Ground-state phase diagram of the hard-core lattice gas on the rectangular lattice

The infinite rectangular lattice consists of the integer points (x, y), with metric R² = x² + 2y². Each site has an occupation n = 0 or 1, and H = Σ V nᵢnⱼ − Σ μ nᵢ, counting each pair once, with couplings labelled by symmetry class. No two particles may form a pair of class 1, 2 or 3.

class | R² | example | pairs per site
1 | 1 | (0,0) to (1,0) | 1
2 | 2 | (0,0) to (0,1) | 1
3 | 3 | (0,0) to (1,1) | 2
4 | 4 | (0,0) to (2,0) | 1
6 | 8 | (0,0) to (0,2) | 1
7 | 9 | (0,0) to (1,2) | 2

Bound the ground-state energy per site, E₀, for all real V₄, V₆, V₇ and μ.

With spatial averages θ = ⟨n⟩ and P = ⟨nᵢnⱼ⟩, the energy per site is E = −μθ + V₄P₄ + V₆P₆ + 2V₇P₇. An inequality that holds in every state of a small cluster can be averaged over all the cluster's symmetry images. That makes it a linear constraint on these moments in any configuration, periodic or not. Below, a, b, c, … are the values on a cluster's sites, in order, and brackets give the classes of their pairs.

On the pair a (0,0), b (2,0) [in class 4], L₁ = ⟨b(1−a)⟩ = θ − P₄ ≥ 0.
On the right triangle a (0,0), b (1,0), c (0,2) [ab excluded; ac in class 6; bc in 7], the integer N = a+b−c has ⟨N⟩ = θ and ⟨N²⟩ = 3θ − 2P₆ − 2P₇, so N(N−1) ≥ 0 gives L₂ = θ − P₆ − P₇ ≥ 0.
On a (−1,0), b (0,0), c (1,0), d (0,2) [ab, bc excluded; ac in 4; bd in 6; ad, cd in 7], N = a+b+c−d has ⟨N⟩ = 2θ and ⟨N²⟩ = 4θ + 2P₄ − 2P₆ − 4P₇, so N(N−1) ≥ 0 gives L₃ = θ + P₄ − P₆ − 2P₇ ≥ 0.
On a (0,0), b (1,0), c (0,1), d (1,1), e (0,2), f (1,2) [ab, ac, ad, bc, bd, cd, ce, cf, de, df, ef excluded; ae, bf in 6; af, be in 7], N = a+b+c+d+e+f has ⟨N⟩ = 6θ and ⟨N²⟩ = 6θ + 4P₆ + 4P₇, so (N−1)(N−2) ≥ 0 gives L₄ = 1 − 6θ + 2P₆ + 2P₇ ≥ 0.

These, with the obvious P₄ ≥ 0, P₆ ≥ 0 and P₇ ≥ 0, enclose a polytope with 7 vertices. As E is linear, its least value at a vertex bounds E₀ from below.

vertex | k with Lₖ = 0 | θ | P₄ | P₆ | P₇ | E
I | 1, 2, 3 | 0 | 0 | 0 | 0 | 0
II | 1, 2, 4 | 1/4 | 1/4 | 1/4 | 0 | (V₄ + V₆ − μ)/4
III | 1, 2, 3, 4 | 1/4 | 1/4 | 0 | 1/4 | (V₄ + 2V₇ − μ)/4
IV | 2, 3, 4 | 1/4 | 0 | 1/4 | 0 | (V₆ − μ)/4
V | 3, 4 | 1/5 | 0 | 0 | 1/10 | (V₇ − μ)/5
VI | 1, 4 | 1/6 | 1/6 | 0 | 0 | (V₄ − μ)/6
VII | 4 | 1/6 | 0 | 0 | 0 | −μ/6

Periodic structures realize these:
I: the empty lattice.
II: particles only at (0,0), with periods (2,0), (0,2) (4-site cell).
III: particles only where 2x + y ≡ 0 mod 4 (4-site cell).
IV: particles only where x + 2y ≡ 0 mod 4 (4-site cell).
V: particles only where 2x − y ≡ 0 mod 5 (5-site cell).
VI: particles only where 3x + y ≡ 0 mod 6 (6-site cell).
VII: particles only where x − 2y ≡ 0 mod 6 (6-site cell).

As all 7 are realized, the bound is always exact. A realized vertex is a ground state wherever no adjacent vertex (in brackets) is lower, for example:
V: μ ≥ V₇ (I), 5V₄ + 6V₇ ≥ μ (III), 5V₆ ≥ 4V₇ + μ (IV), μ ≥ 6V₇ (VII).
VI: μ ≥ V₄ (I), V₄ + 3V₆ ≥ μ (II), V₄ + 6V₇ ≥ μ (III), V₄ ≤ 0 (VII).
VII: μ ≥ 0 (I), 3V₆ ≥ μ (IV), 6V₇ ≥ μ (V), V₄ ≥ 0 (VI).

The last table starts from the box in which each moment has its own range, and admits the Lₖ by cluster size. It counts the region's vertices and those that a structure realizes. The searches whose results were kept took 0.01 s, with candidate clusters and inequalities already listed.

inequalities | vertices | realized | relative volume
none | 16 | 1 | 4460
up to 2 sites | 12 | 1 | 2230
up to 3 sites | 7 | 1 | 557
up to 4 sites | 7 | 1 | 465
up to 6 sites | 7 | 7 | 1.00